A Robin wall in a quartic potential

(a) A particle on x > 0, with ψ′(0) = −(1/2)ψ(0), has H = −d²/dx² + V with V = x⁴ + x²/2 − x/2 (ħ²/2m = 1). Enclose its lowest energy E₀.
(b) As in (a), with V = 4x⁴ + x²/2 − x/2.

Bounds are rounded outwards (lower ones down, upper ones up). Gaps and percentages come from the rounded numbers as printed.

(a) The energy is ∫(ψ′² + Vψ²) − (1/2)ψ(0)². Completing the square with any W gives ∫((ψ′ + Wψ)² + Uψ²), with U = V + W′ − W², plus a boundary term. The boundary term is (W(0) − 1/2)ψ(0)², so W(0) = 1/2 gives E₀ ≥ inf U.

For W = 1/2, U = x⁴ + x²/2 − x/2 − 1/4, and
  U + 3/8 = x⁴ + x²/2 − x/2 + 1/8 = (1/2)(x − 1/2)² + x⁴ ≥ 0
so E₀ ≥ −3/8 = −0.375.

With W = 1/2 + ax, inf U is largest near a = 0.566. For W = 1/2 + x/2, U = x⁴ + x²/2 − x/2 + 1/2 − (x²/4 + x/2 + 1/4), and
  U + 1/6 = x⁴ + x²/4 − x + 5/12 = x(x − 1/2)²(x + 1) + (x − 5/8)² + 5/192 ≥ 0
so E₀ ≥ −1/6 > −0.167.

With W = 1/2 + ax + bx², inf U is largest near a = 0.446 and b = 0.615. For W = 1/2 + 11x/25 + 16x²/25, U = x⁴ + x²/2 − x/2 + 32x/25 + 11/25 − (256x⁴/625 + 352x³/625 + 521x²/625 + 11x/25 + 1/4), and
  U − 3/16 = (x − 7/8)²(369x²/625 + 3872x/8575 + 4/1225) + 633x³/34300 + 103x²/78400 ≥ 0
so E₀ ≥ 3/16 > 0.187.

Upper bound. In this form of the energy a trial state needs no condition at 0. Take ψ = (1 + 5x/2)φ with φ = e^(−5x/2), so that ψ′/φ = −25x/4. Averaging over the normalized φ², ⟨xⁿ⁺¹⟩/⟨xⁿ⟩ = (n + 1)/5, so ⟨x⟩ = 1/5, ⟨x²⟩ = 2/25, ⟨x³⟩ = 6/125, ⟨x⁴⟩ = 24/625, ⟨x⁵⟩ = 24/625 and ⟨x⁶⟩ = 144/3125. Then
  norm = ⟨25x²/4 + 5x + 1⟩ = 1/2 + 1 + 1 = 5/2
  kinetic = ⟨625x²/16⟩ = 25/8
  potential = ⟨25x⁶/4 + 5x⁵ + 33x⁴/8 − 5x³/8 − 2x² − x/2⟩ = 36/125 + 24/125 + 99/625 − 3/100 − 4/25 − 1/10 = 871/2500
Also ψ(0)²/∫φ² = 5, so E₀ ≤ (25/8 + 871/2500 − 5/2)/(5/2) = 4867/12500 < 0.390.

So 0.187 ≤ E₀ ≤ 0.390, a gap of 34% of the height above the sum of min V and the bare contact level (0.595). Numerically (uncertified) E₀ ≈ 0.2465. On the same scale the lower bounds −0.375, −0.167 and 0.187 miss it by 104%, 69% and 10%, and the upper by 24%.

(b) The boundary term is (W(0) − 1/2)ψ(0)², so W(0) = 1/2 gives E₀ ≥ inf U.

For W = 1/2, U = 4x⁴ + x²/2 − x/2 − 1/4, and
  U + 3/8 = 4x⁴ + x²/2 − x/2 + 1/8 = (1/2)(x − 1/2)² + 4x⁴ ≥ 0
so E₀ ≥ −3/8 = −0.375.

With W = 1/2 + ax, inf U is largest near a = 1.00. For W = 1/2 + x, U = 4x⁴ + x²/2 − x/2 + 1 − (x² + x + 1/4), and
  U − 1/8 = 4x⁴ − x²/2 − 3x/2 + 5/8 = (x − 1/2)²(4x² + 4x + 5/2) ≥ 0
so E₀ ≥ 1/8 = 0.125.

With W = 1/2 + ax + bx², inf U is largest near a = 0.839 and b = 1.08. For W = 1/2 + 5x/6 + x², U = 4x⁴ + x²/2 − x/2 + 2x + 5/6 − (x⁴ + 5x³/3 + 61x²/36 + 5x/6 + 1/4), and
  U − 23/40 = 3x⁴ − 5x³/3 − 43x²/36 + 2x/3 + 1/120 = (x − 3/5)²(3x² + 625x/324 + 5/216) + 7x³/1620 + 31x²/1800 ≥ 0
so E₀ ≥ 23/40 = 0.575.

Upper bound. Take ψ = (1 + 3x)φ with φ = e^(−3x), so that ψ′/φ = −9x. Averaging over the normalized φ², ⟨xⁿ⁺¹⟩/⟨xⁿ⟩ = (n + 1)/6, so ⟨x⟩ = 1/6, ⟨x²⟩ = 1/18, ⟨x³⟩ = 1/36, ⟨x⁴⟩ = 1/54, ⟨x⁵⟩ = 5/324 and ⟨x⁶⟩ = 5/324. Then
  norm = ⟨9x² + 6x + 1⟩ = 1/2 + 1 + 1 = 5/2
  kinetic = ⟨81x²⟩ = 9/2
  potential = ⟨36x⁶ + 24x⁵ + 17x⁴/2 − 3x³/2 − 5x²/2 − x/2⟩ = 5/9 + 10/27 + 17/108 − 1/24 − 5/36 − 1/12 = 59/72
Also ψ(0)²/∫φ² = 6, so E₀ ≤ (9/2 + 59/72 − 3)/(5/2) = 167/180 < 0.928.

Take ψ = (1 + 3x + 10x²)φ with φ = e^(−4x), so that ψ′/φ = −40x² + 8x − 1. Averaging over the normalized φ², ⟨xⁿ⁺¹⟩/⟨xⁿ⟩ = (n + 1)/8, so ⟨x⟩ = 1/8, ⟨x²⟩ = 1/32, ⟨x³⟩ = 3/256, ⟨x⁴⟩ = 3/512, ⟨x⁵⟩ = 15/4096, ⟨x⁶⟩ = 45/16384, ⟨x⁷⟩ = 315/131072 and ⟨x⁸⟩ = 315/131072. Then
  norm = ⟨100x⁴ + 60x³ + 29x² + 6x + 1⟩ = 75/128 + 45/64 + 29/32 + 3/4 + 1 = 505/128
  kinetic = ⟨1600x⁴ − 640x³ + 144x² − 16x + 1⟩ = 75/8 − 15/2 + 9/2 − 2 + 1 = 43/8
  potential = ⟨400x⁸ + 240x⁷ + 166x⁶ + 4x⁵ − 23x⁴/2 − 23x³/2 − 5x²/2 − x/2⟩ = 7875/8192 + 4725/8192 + 3735/8192 + 15/1024 − 69/1024 − 69/512 − 5/64 − 1/16 = 13647/8192
Also ψ(0)²/∫φ² = 8, so E₀ ≤ (43/8 + 13647/8192 − 4)/(505/128) = 24911/32320 < 0.771.

So 0.575 ≤ E₀ ≤ 0.771, a gap of 19% of the height above the sum of min V and the bare contact level (1.03). Numerically (uncertified) E₀ ≈ 0.6988. On the same scale the lower bounds −0.375, 0.125 and 0.575 miss it by 104%, 56% and 12%, and the upper bounds 0.928 and 0.771 by 22% and 7.0%.